Bounds on the spin states of a ligand-bridged chain of three spin-1 ions, with an extra electron

The cluster has eight orbitals and 11 electrons, with model parameters in eV:
- ions A, B and C: orbitals d₁ and d₂ at ε = −2; U = 3, J = 0.5
- ligands L and M: orbital p at ε = −4; U = 4
Each atom has Σ εᵢnᵢ + U Σ nᵢ↑nᵢ↓, plus Kanamori's (U − 5J/2)nᵢnⱼ − 2J Sᵢ·Sⱼ + J(c†ᵢ↑c†ᵢ↓cⱼ↓cⱼ↑ + h.c.) for each pair of its orbitals. The hopping −t Σσ (c†ᵢσ cⱼσ + h.c.) has t = 1 for A(d₁)–L(p), B(d₁)–L(p), B(d₁)–M(p) and C(d₁)–M(p).

E(S) is this finite model's lowest energy with total spin S, measured from −12.5 eV, the rounded minimum without hopping. Which spin is lowest, and how much of the Hilbert space does a proof need?

Bounds are rounded outwards (lower ones down, upper ones up, after a tiny safety margin that can shift even round values). Differences and percentages come from the printed numbers.

Write n(s) for an atom with n electrons and spin s. The atomic multiplets used below are
- A, B and C: 2(1) at −2.5; 2(0) at −1.5 and −0.5; 3(1/2) at 0.5; 4(0) at 5
- L and M: 1(1/2) at −4; 2(0) at −4

Sort the states of spin S into classes by the multiplet on each atom, merging classes that differ by a symmetry of the bond pattern. If a state's parts have lengths xₖ, then ⟨H⟩ ≥ Σ fₖxₖ² − 2Σ τₖₗxₖxₗ, where fₖ is class k's atomic energy and τₖₗ, for l < k, is the norm of the hopping between two classes. So this comparison matrix's lowest eigenvalue bounds E(S) from below. H also conserves the parity of the electron count in each of {A(d₁), L(p), B(d₁), M(p), C(d₁)}, A(d₂), B(d₂) and C(d₂), so each parity sector can have its own matrix, and E(S) is at least the least of their bounds. Numerically a lowest state lies in (odd, odd, odd, even) for S = 1/2, (odd, odd, even, odd) for S = 3/2 and (even, odd, odd, odd) for S = 5/2. There the matrix has 52 classes for S = 1/2, 25 classes for S = 3/2 and six classes for S = 5/2, of which the table lists the main ones.

class | A L B M C | f | τ to earlier rows, S = 1/2 | τ to earlier rows, S = 3/2 | τ to earlier rows, S = 5/2 | x² at the bound, S = 3/2 | true weight
1 | 2(1) 2(0) 3(1/2) 2(0) 2(1) | 0 | no such state | – | – | 0.433 | 0.573
2 | 3(1/2) 2(0) 2(1) 2(0) 2(1) | 0 | – | no such state | – | – | –
3 | 2(1) 2(0) 3(1/2) 2(0) 2(0) | 1 | – | – | no such state | 0.073 | 0.005
4 | 3(1/2) 2(0) 2(0) 2(0) 2(1) | 1 | – | – | no such state | 0.090 | 0.081
5 | 3(1/2) 2(0) 2(1) 2(0) 2(0) | 1 | – | no such state | no such state | – | –
6 | 3(1/2) 2(0) 2(0) 2(0) 2(1) | 2 | no such state | – | no such state | 0.042 | 0.035
7 | 3(1/2) 1(1/2) 3(1/2) 2(0) 2(1) | 3 | 1.00 to 2, 1.00 to 3, 1.00 to 4 | 1.41 to 1, 1.00 to 3, 1.00 to 4, 1.00 to 6 | 1.41 to 1, 1.00 to 2 | 0.225 | 0.188
8 | 3(1/2) 2(0) 2(1) 1(1/2) 3(1/2) | 3 | 1.00 to 2, 1.00 to 5 | no such state | 1.00 to 2 | – | –
9 | 3(1/2) 2(0) 3(1/2) 1(1/2) 2(1) | 3 | 1.00 to 2, 1.00 to 4 | 1.00 to 4, 1.00 to 6 | 1.00 to 2 | 0.027 | 0.023
10 | 3(1/2) 1(1/2) 3(1/2) 2(0) 2(0) | 4 | 1.00 to 3, 1.00 to 5 | 1.00 to 3 | no such state | 0.006 | 0.0004
11 | 3(1/2) 2(0) 2(0) 1(1/2) 3(1/2) | 4 | 1.00 to 4 | 1.00 to 4 | no such state | 0.009 | 0.007
12 | 2(1) 2(0) 4(0) 1(1/2) 2(1) | 4.5 | no such state | 1.41 to 1 | no such state | 0.040 | 0.052
13 | 4(0) 1(1/2) 2(1) 2(0) 2(1) | 4.5 | 1.00 to 2 | no such state | no such state | – | –
14 | 3(1/2) 1(1/2) 3(1/2) 1(1/2) 3(1/2) | 6 | 1.00 to 7, 1.41 to 8, 1.41 to 10, 1.22 to 11 | 1.41 to 7, 1.00 to 10, 1.22 to 11 | 1.41 to 7, 1.41 to 8 | 0.018 | 0.013
the rest | … | … | … | … | … | 0.037 | 0.023

With their entries unrounded, the whole matrices' lowest eigenvalues are at least −1.733, −1.449 and −1.095. Next, keep all states below a cut in f. Alone they give an upper bound. Keeping their coupling to the rest, whose own block is replaced by floors from its comparison matrix, gives a lower bound. For S = 3/2 the cuts keep 12, 48, 264, 428 and 498 of 504 states. The last row is a verified diagonalization, and the others took 7.3 s in all.

method | E(1/2) | E(3/2) | E(5/2)
classes by charge alone | ≥ −2.422 | ≥ −2.280 | ≥ −1.352
classes by multiplet | ≥ −2.335 | ≥ −2.192 | ≥ −1.352
classes by multiplet and parity | ≥ −1.733 | ≥ −1.642 | ≥ −1.095
cut at 1 eV | [−1.733, 0.001] | [−1.642, 0.001] | [−1.095, 0.001]
cut at 3 eV | [−1.733, 0.001] | [−1.642, 0.001] | [−1.095, 0.001]
cut at 6 eV | [−1.357, −1.028] | [−1.321, −1.009] | [−1.095, −0.999]
cut at 10 eV | [−1.195, −1.126] | [−1.210, −1.140] | [−1.095, −1.094]
cut at 16 eV | [−1.194, −1.193] | [−1.210, −1.209] | [−1.095, −1.094]
all states | [−1.1937, −1.1936] | [−1.2092, −1.2091] | [−1.0941, −1.0940]

For S = 3/2 the multiplet bound in the sector shown misses the last row's upper end by 0.2399 eV, or 20% of |E(3/2)|, which measures the gain from hopping. Making the true state's couplings between classes all negative changes nothing, so the slack comes from its parts not attaining the norms and floors. The ground state is a quartet, and the doublet is 15.4 to 15.6 meV higher. Given its upper bound, the rows down to the cut at 10 eV already exclude the other spins shown. Comparing the bounds by multiplet and parity with each other would wrongly favour S = 1/2.

With every hopping scaled, the bound by multiplet and parity and a numerical eigenvector give these brackets.

factor | E(1/2) | E(3/2) | E(5/2) | width/|E(3/2)|
0.25 | [−0.0864, −0.0788] | [−0.0864, −0.0804] | [−0.08195, −0.08194] | 7.5%
0.5 | [−0.373, −0.306] | [−0.372, −0.310] | [−0.31319, −0.31318] | 20%
1.5 | [−3.847, −2.611] | [−3.562, −2.699] | [−2.12133, −2.12132] | 32%
2 | [−6.227, −4.539] | [−5.742, −4.469] | [−3.27492, −3.27491] | 28%